Quantum free energy of a fourfold warped Mexican hat at T = 1

With ħ and Boltzmann's constant 1, H = (p_x² + p_y²)/2 + V on the whole plane, and V = −x² − y² + (1/2)(x² + y²)² + 2x²y². Bound F = −T ln Z, where Z = tr e^(−H/T).

Bounds are rounded outwards (lower ones down, upper ones up), and the gaps between them come from the printed numbers, unless stated otherwise.

Expanded, V = (1/2)x⁴ + 3x²y² + (1/2)y⁴ − x² − y².

Take a Gaussian state centred at 0 with covariances [2/5, 0; 0, 2/5] in position and [5/4, 0; 0, 5/4] in momentum. By Wick, ⟨x⁴⟩ = 12/25, ⟨x²y²⟩ = 4/25, ⟨y⁴⟩ = 12/25, ⟨x²⟩ = 2/5 and ⟨y²⟩ = 2/5, so ⟨H⟩ = 5/4 + 6/25 + 12/25 + 6/25 − 2/5 − 2/5 = 141/100. The covariances' product has eigenvalues (n + ½)² = 1/2, 1/2, and those Bose occupations give the entropy S = Σ[(n + 1)ln(n + 1) − n ln n] ≈ 1.1066. Any state has ⟨H⟩ − TS ≥ F (Gibbs–Bogoliubov), so F ≤ 0.3034.

Oscillator states |n,m⟩ of frequencies 5/3 and 5/3 have ⟨H⟩ = (27/100)n² + (27/25)nm + (27/100)m² + (313/300)n + (313/300)m + 58/75, whose lowest values are 0.773, 2.087, 2.087, 3.940, 3.940, 4.480. By Peierls's inequality their Boltzmann factors sum to at most Z, so all those with n, m ≤ 17 together give F ≤ 0.2681.

From below, V = (2/3)x² + (2/3)y² − 25/18 + P with P = (1/2)(x² + y² − 5/3)² + 2(xy)² ≥ 0. Dropping P lowers every level, and leaves a harmonic well with floor −25/18 and ω² = 4/3, 4/3. The floor plus Σ T ln(2 sinh(ω/2T)), about −1.38889 + 0.19879 + 0.19879, gives F ≥ −0.9914.

Golden–Thompson, tr e^(A+B) ≤ tr e^A e^B, puts F above its classical value: Z ≤ (T/2π) ∫e^(−V/T). The first factor is 0.159155, and interval arithmetic puts the integral at most 7.626, so F ≥ −0.1937.

Jensen's inequality for paths about their centroid (Feynman–Hibbs) smears V with variance 1/(12T) = 1/12 into (1/2)x⁴ + 3x²y² + (1/2)y⁴ − (1/2)x² − (1/2)y² − 1/8. The same formula then bounds Z from below, with an integral of at least 5.4199, so F ≤ 0.1478.

Another split, picked for its gap in a larger basis, is V = 4x² + 4y² − 25/2 + P with P = (1/2)(x² + y² − 5)² + 2(xy)². Now keep P, and let Π project on the harmonic well's states of few quanta. The levels of ΠHΠ bound F from above. Replacing P by the smaller PΠ(ΠPΠ)⁻¹ΠP (Bazley–Fox) bounds it from below, and changes only finitely many harmonic levels, so the rest sum exactly. Gaps are relative to the estimated mean energy above V's minimum, Δ ≈ 1.93.
quanta | states | F ≥ | F ≤ | gap/Δ | time
1 | 3 | −5.271 | 0.859 | 318% | <0.01 s
2 | 6 | −2.910 | 0.429 | 173% | <0.01 s
4 | 15 | −0.038 | 0.163 | 10% | <0.01 s
6 | 28 | 0.1174 | 0.1272 | 0.51% | <0.01 s
8 | 45 | 0.12177 | 0.12274 | 0.050% | <0.01 s
12 | 91 | 0.122099 | 0.122115 | 0.00083% | 0.02 s
16 | 153 | 0.1221033 | 0.1221038 | 2.6×10⁻⁵% | 0.06 s
With 28 states the first levels lie in [0.6757, 0.6764], [1.94, 1.96], [1.94, 1.96], [3.21, 3.24], [3.99, 4.01], [3.99, 4.02]. With the first split, 45 states would leave an unrounded gap of 1.9% of Δ. That split's harmonic bound beats the first row's lower bound.

These are the bounds on F over a range of temperatures, with each simple method's parameters chosen anew.
T | harmonic: F ≥ | classical: F ≥ | 153 states | Gaussian: F ≤ | Peierls: F ≤ | Hibbs: F ≤
2 | −3.304 | −1.896 | [−1.665, −1.664] | −1.319 | −1.428 | −1.657
1 | −0.992 | −0.194 | [0.122, 0.123] | 0.304 | 0.269 | 0.148
1/2 | −0.269 | 0.185 | [0.599, 0.600] | 0.700 | 0.694 | 0.678
1/4 | −0.092 | 0.139 | [0.672, 0.673] | 0.750 | 0.749 | 0.923